Relaxation rate of a kinetically constrained spin chain

In equilibrium the sites of an infinite chain independently hold 0 or 1, with probabilities 1/2 and 1/2. Site i is redrawn at rate 1 in the surroundings 0·00, 0·10, 0·11, 1·01, 1·11 and at rate 2 in the surroundings 1·10 (the dot is site i), and is frozen otherwise. Bound the generator's gap Δ.

All bounds are rounded outwards (lower ones down, upper ones up). The percentage width comes from the printed bounds, as does the percentage after “at least”, which is rounded down.

Minus the generator is H = Σhᵢ, where hᵢ = g(1 − average over site i), and the rate g depends on the context, which is written with a dot for that site. A site with 11 on its right is always mobile, so that string can spread to free any site, and only constants are invariant.

On 2 free sites (in parentheses) between fixed ones, the nonzero blocks of H are
0(00,01,10,11)00 (and 2 more with this spectrum): [[2,−1,−1,0], [−1,2,0,−1], [−1,0,1,0], [0,−1,0,1]]/2, characteristic polynomial x(x − 1)(2x² − 4x + 1), eigenvalues 0, (2 − √2)/2, 1, (2 + √2)/2
0(00,01,10,11)10: [[1,−1,0,0], [−1,2,0,−1], [0,0,2,−2], [0,−1,−2,3]]/2, characteristic polynomial x(4x³ − 16x² + 17x − 4), eigenvalues 0, 0.329, 1.26, 2.41
1(00,01,11)00 (and 1 more with this spectrum): [[1,−1,0], [−1,3,−2], [0,−2,2]]/2, characteristic polynomial x(2x² − 6x + 3), eigenvalues 0, (3 − √3)/2, (3 + √3)/2
1(00,01,10,11)10: [[2,−1,−1,0], [−1,2,0,−1], [−1,0,3,−2], [0,−1,−2,3]]/2, characteristic polynomial x(x − 1)(2x² − 8x + 7), eigenvalues 0, 1, (4 − √2)/2, (4 + √2)/2
1(00,01,10,11)11: [[2,−1,−1,0], [−1,2,0,−1], [−1,0,2,−1], [0,−1,−1,2]]/2, eigenvalues 0, 1 (×2), 2

On 3 free sites, the slowest blocks of H are
0(000,001,010,011,100,101,110,111)00: [[3,−1,−1,0,−1,0,0,0], [−1,2,0,−1,0,0,0,0], [−1,0,2,0,0,0,−1,0], [0,−1,0,2,0,0,0,−1], [−1,0,0,0,2,−1,0,0], [0,0,0,0,−1,3,0,−2], [0,0,−1,0,0,0,1,0], [0,0,0,−1,0,−2,0,3]]/2, characteristic polynomial x(32x⁷ − 288x⁶ + 1032x⁵ − 1888x⁴ + 1878x³ − 996x² + 253x − 22), eigenvalues 0, 0.170, 0.551, 0.668, 1.24, …
1(000,001,010,011,100,101,110,111)00: [[2,−1,−1,0,0,0,0,0], [−1,3,0,−1,0,−1,0,0], [−1,0,3,0,0,0,−2,0], [0,−1,0,2,0,0,0,−1], [0,0,0,0,1,−1,0,0], [0,−1,0,0,−1,4,0,−2], [0,0,−2,0,0,0,2,0], [0,0,0,−1,0,−2,0,3]]/2, characteristic polynomial x(64x⁷ − 640x⁶ + 2528x⁵ − 5040x⁴ + 5368x³ − 2960x² + 739x − 56), eigenvalues 0, 0.128, 0.476, 0.846, 1.29, …

A short certificate, checked exactly, is M = 0.32{h₁,h₂} + 0.35{h₂,h₃} + 0.22{h₃,h₄} + 0.11{h₄,h₅} + 0.3{h₁,h₃} + 0.35{h₂,h₄} + 0.35{h₃,h₅} + 0.5{h₁,h₄} + 0.5{h₂,h₅} + {h₁,h₅} + ΣᵢΣ_P aᵢ(P) g(P) Pᵢ ≥ 0, where h = Σg(P) P, with one projector P for each context:
context | g | a₁, a₂, a₃, a₄, a₅ | g − Σa
0·00 | 1 | 0.05, 0.2, 0.3, 0.18, 0.05 | 0.22
0·10, 1·11 | 1 | 0, 0.2, 0.3, 0.2, 0.08 | 0.22
0·11 | 1 | 0.25, 0.15, 0.18, 0.15, 0.05 | 0.22
1·01 | 1 | 0.22, 0.32, 0.2, −0.02, 0.06 | 0.22
1·10 | 2 | 0.55, 0.77, 0.2, 0.2, 0.06 | 0.22
The anticommutators have total weight 1 at each distance up to 4, as in H², and farther terms commute and have products ≥ 0. So the translates of M add up to at most H² − 0.22H, and Δ ≥ 0.22.

Upper bounds. A test function Σₓe^(ikx)uₓ gives Δ ≤ f/S, its Dirichlet form over its variance, per site. Below, [w] is 1 where the string w occurs and 0 elsewhere. For u = [00] at k = 0, f sums probability × rate × |change|² over one direction of each move that contributes: 0(1→0)00 1/16 × 1/2 × 4; 0(1→0)1 1/8 × 1/2 × 1; 1(1→0)01 1/16 × 1/2 × 1. S is the Fourier sum of the covariances at all distances. The best few distinct bounds from each length of string, with k the best multiple of π/2 or π/3 for each u:
u | mean | covariance at distance 0, 1, … | k | S | f | Δ ≤
[0] | 1/2 | 1/4 | 0 | 1/4 | 7/32 | 7/8
[00] | 1/4 | 3/16, 1/16 | 0 | 5/16 | 7/32 | 7/10
[10] | 1/4 | 3/16, −1/16 | π | 5/16 | 1/4 | 4/5
[000] | 1/8 | 7/64, 3/64, 1/64 | 0 | 15/64 | 15/64 | 1
[100] | 1/8 | 7/64, −1/64, −1/64 | π | 7/64 | 5/64 | 5/7
[1000] | 1/16 | 15/256, −1/256, −1/256, −1/256 | π | 17/256 | 3/64 | 12/17
[10001] | 1/32 | 31/1024, −1/1024, −1/1024, −1/1024, … | π | 35/1024 | 19/512 | 38/35
[100010] | 1/64 | 63/4096, −1/4096, −1/4096, −1/4096, … | π | 73/4096 | 25/1024 | 100/73
Optimizing u on 2, 3, 7, 9 sites (2, 4, 64, 256 parameters, 0.6 s) gives Δ ≤ 0.685, 0.598, 0.4302, 0.4300 at k = 0, π, π, π.

Lower bounds. Let εₘ be the least nonzero level of m consecutive terms with the worst fixed boundary. Terms more than 2 apart commute, so their products are ≥ 0, and ‖h‖ ≤ 2. Squaring the block and adding its translates, as Knabe did, then gives Δ ≥ (mεₘ − 2² × 2)/(m − 2), which no length below makes positive. More flexibly, a semidefinite program makes Σᵢⱼhᵢhⱼ/(m − |i − j|) − γΣhᵢ/m + Y⊗1 − 1⊗Y ≥ 0 on the block, where Y acts on the excited states of m − 1 terms, within each class of strings that they connect. Over all translates Y cancels and only distant products are missing, so H² ≥ γH and Δ ≥ γ.
m | largest matrix | εₘ ≥ | that boundary | unknowns in Y | γ | seconds
3 | 8 | 0.1275 | 1…00 | 42 | fails (≈ −0.19) | 0.03
4 | 16 | 0.1024 | 1…01 | 217 | 0.309 | 0.08
5 | 32 | 0.1165 | 1…01 | 960 | 0.4215 | 0.5
6 | 64 | 0.1170 | 1…01 | 3968 | 0.4279 | 11
7 | 128 | 0.1170 | 1…01 | – | not run | 0.05
8 | 256 | 0.1170 | 1…01 | – | not run | 0.2

What mattered at m = 5. Each version of that inequality is limited by a worst block state (uncertified), whose products at distance 0, 1, … add up to about the best γ, in units of its energy. With Y = 0 it has 4, 18, 37, 34, 7% of its energy on successive terms, whereas Y forces equal shares.
version | % of its energy in the leading contexts | products by distance | γ
Y = 0 | 0·00: 60, 1·01: 17, 0·10: 14, 1·10: 5, the rest: 4 | 1.047, −0.935, −0.260, 0.021, 0.0001 | none
no products beyond distance 2 | 0·00: 37, 0·11: 22, 1·01: 18, 0·10: 16, the rest: 7 | 1.034, −0.479, −0.438 | 0.116
full | 0·00: 39, 1·01: 26, 0·11: 15, 0·10: 14, the rest: 6 | 1.031, −0.401, −0.412, 0.166, 0.037 | 0.4215

So 0.4279 ≤ Δ ≤ 0.4300, a width of 0.49% of the upper bound. The level ε₈ ≤ 0.1171, with ≈0, ≈0, <1, 1, 16, 39, 34, 10% of its energy on successive terms, lies at least 72% below Δ: the ends put it inside the bulk gap.